An SU(N) antiferromagnet on a graph of six sites and eleven bonds

Each site has one of N colours A, B, …, and Pᵢⱼ swaps two sites. Enclose the lowest eigenvalue E₀ of
  (a) H = 2P₁₂ + P₁₃ + 2P₁₄ + P₂₃ + 2P₂₄ + P₂₅ + 2P₃₅ + 2P₃₆ + P₄₅ + P₄₆ + 2P₅₆, with N = 3
  (b) H = 4P₁₂ + 3P₁₃ + 3P₁₄ + 4P₂₃ + 4P₂₄ + P₂₅ + 4P₃₅ + 3P₃₆ + 4P₄₅ + 3P₄₆ + 4P₅₆, with N = 3
  (c) H = 2P₁₂ + P₁₃ + P₁₄ + 2P₂₃ + 2P₂₄ + 3P₂₅ + 2P₃₅ + P₃₆ + 2P₄₅ + P₄₆ + 2P₅₆, with N = 3

Bounds are rounded outwards (lower ones down, upper ones up). Percentages come from the rounded numbers as printed.

(a) Each swap is ±1, so E₀ ≥ −17. A group of sites is classified by Young diagrams of at most N rows, written by their row lengths. The sum of the swaps of a new site with the group equals the content of the new box, its column minus its row (Jucys and Murphy). Too few colours forbid the lowest contents. The swaps of two new sites with a group add up to their two contents minus their own swap, which must be 1 if their boxes share a row and −1 if they share a column. Split H into the left sides of
  P₁₂ + P₂₄ + P₂₅ ≥ −2: site 2's box has content at least 1 − N = −2
  P₁₃ + P₂₃ + P₃₅ + P₃₆ + P₁₄ + P₂₄ + P₄₅ + P₄₆ ≥ −4: adding 3 and 4 to {1, 2, 5, 6} gives at least 0 − 1 + 1 from (2, 1, 1), −2 − 1 − 1 from (2, 2), 0 − 2 − 1 from (3, 1), −1 + 0 − 1 from (4)
  P₁₂ + P₁₄ + P₃₅ + P₃₆ + 2P₅₆ ≥ −6
The shared terms add up: 1 + 1 = 2 for P₁₂, P₁₄, P₃₅, P₃₆, P₂₄. So E₀ ≥ −12.

For an upper bound, take the antisymmetric states of colours ABC on sites 1, 2 and 4; ABC on sites 3, 5 and 6. A swap is −1 within a group, and between groups its mean is the chance that the two colours agree. So ⟨H⟩ = 2·(−1) + 1/3 + 2·(−1) + 1/3 + 2·(−1) + 1/3 + 2·(−1) + 2·(−1) + 1/3 + 1/3 + 2·(−1) = −31/3 ≤ −10.3333.

Hence −12 ≤ E₀ ≤ −10.3333, a gap of 10% of the trial energy's depth below the spectrum's mean (at 17/3). Numerically (uncertified) E₀ ≈ −10.7858, so the lower bound has 73% of the slack.

(b) Each swap is ±1, so E₀ ≥ −37. Split H into the left sides of
  (1/2)(P₁₂ + P₁₃ + P₁₄ + P₂₅ + P₃₅ + P₄₅) ≥ −3/2: adding 1 and 5 to {2, 3, 4} gives at least 1 + 2 − 1 from (1, 1, 1), 0 − 2 − 1 from (2, 1), −1 + 0 − 1 from (3)
  P₁₂ + P₂₃ + P₂₄ ≥ −2: site 2's box has content at least −2
  (1/2)(P₂₃ + P₂₄ + P₂₅ + P₃₆ + P₄₆ + P₅₆) ≥ −3/2: adding 2 and 6 to {3, 4, 5} gives at least 1 + 2 − 1 from (1, 1, 1), 0 − 2 − 1 from (2, 1), −1 + 0 − 1 from (3)
  (5/2)(P₁₃ + P₂₃ + P₃₅ + P₃₆ + P₁₄ + P₂₄ + P₄₅ + P₄₆) ≥ −10: adding 3 and 4 to {1, 2, 5, 6} gives at least 0 − 1 + 1 from (2, 1, 1), −2 − 1 − 1 from (2, 2), 0 − 2 − 1 from (3, 1), −1 + 0 − 1 from (4)
  P₃₅ + P₄₅ + P₅₆ ≥ −2: site 5's box has content at least −2
  (5/2)P₁₂ + (5/2)P₅₆ ≥ −5
Here 5/2 + 1/2 + 1 = 4 for P₁₂, P₅₆; 1/2 + 5/2 = 3 for P₁₃, P₁₄, P₃₆, P₄₆; 1/2 + 1/2 = 1 for P₂₅; 1/2 + 5/2 + 1 = 4 for P₃₅, P₄₅; 1 + 1/2 + 5/2 = 4 for P₂₃, P₂₄. So E₀ ≥ −22.

For an upper bound, take the antisymmetric states of colours ABC on sites 1, 2 and 3; ABC on sites 4, 5 and 6. So ⟨H⟩ = 4·(−1) + 3·(−1) + 3·(1/3) + 4·(−1) + 4·(1/3) + 1/3 + 4·(1/3) + 3·(1/3) + 4·(−1) + 3·(−1) + 4·(−1) = −17.

Hence −22 ≤ E₀ ≤ −17, a gap of 17% of the trial energy's depth below the spectrum's mean (at 37/3). Numerically E₀ ≈ −21.5498, so the upper bound has 91% of the slack.

(c) Each swap is ±1, so E₀ ≥ −19. Split H into the left sides of
  P₁₂ + P₁₃ + P₁₄ + P₂₅ + P₃₅ + P₄₅ ≥ −3: adding 1 and 5 to {2, 3, 4} gives at least 1 + 2 − 1 from (1, 1, 1), 0 − 2 − 1 from (2, 1), −1 + 0 − 1 from (3)
  P₁₂ + P₂₃ + P₂₄ ≥ −2: site 2's box has content at least −2
  P₂₃ + P₂₄ + P₂₅ + P₃₆ + P₄₆ + P₅₆ ≥ −3: adding 2 and 6 to {3, 4, 5} gives at least 1 + 2 − 1 from (1, 1, 1), 0 − 2 − 1 from (2, 1), −1 + 0 − 1 from (3)
  P₂₅ + P₃₅ + P₄₅ + P₅₆ ≥ −2: site 5's box has content at least −2
Here 1 + 1 = 2 for P₁₂, P₃₅, P₄₅, P₂₃, P₂₄, P₅₆; 1 + 1 + 1 = 3 for P₂₅. So E₀ ≥ −10.

For an upper bound, take the antisymmetric states of colours ABC on sites 1, 2 and 3; ABC on sites 4, 5 and 6. So ⟨H⟩ = 2·(−1) − 1 + 1/3 + 2·(−1) + 2·(1/3) + 3·(1/3) + 2·(1/3) + 1/3 + 2·(−1) − 1 + 2·(−1) = −7.

Hence −10 ≤ E₀ ≤ −7, a gap of 23% of the trial energy's depth below the spectrum's mean (at 19/3). Numerically E₀ ≈ −9.6056, so the upper bound has 87% of the slack.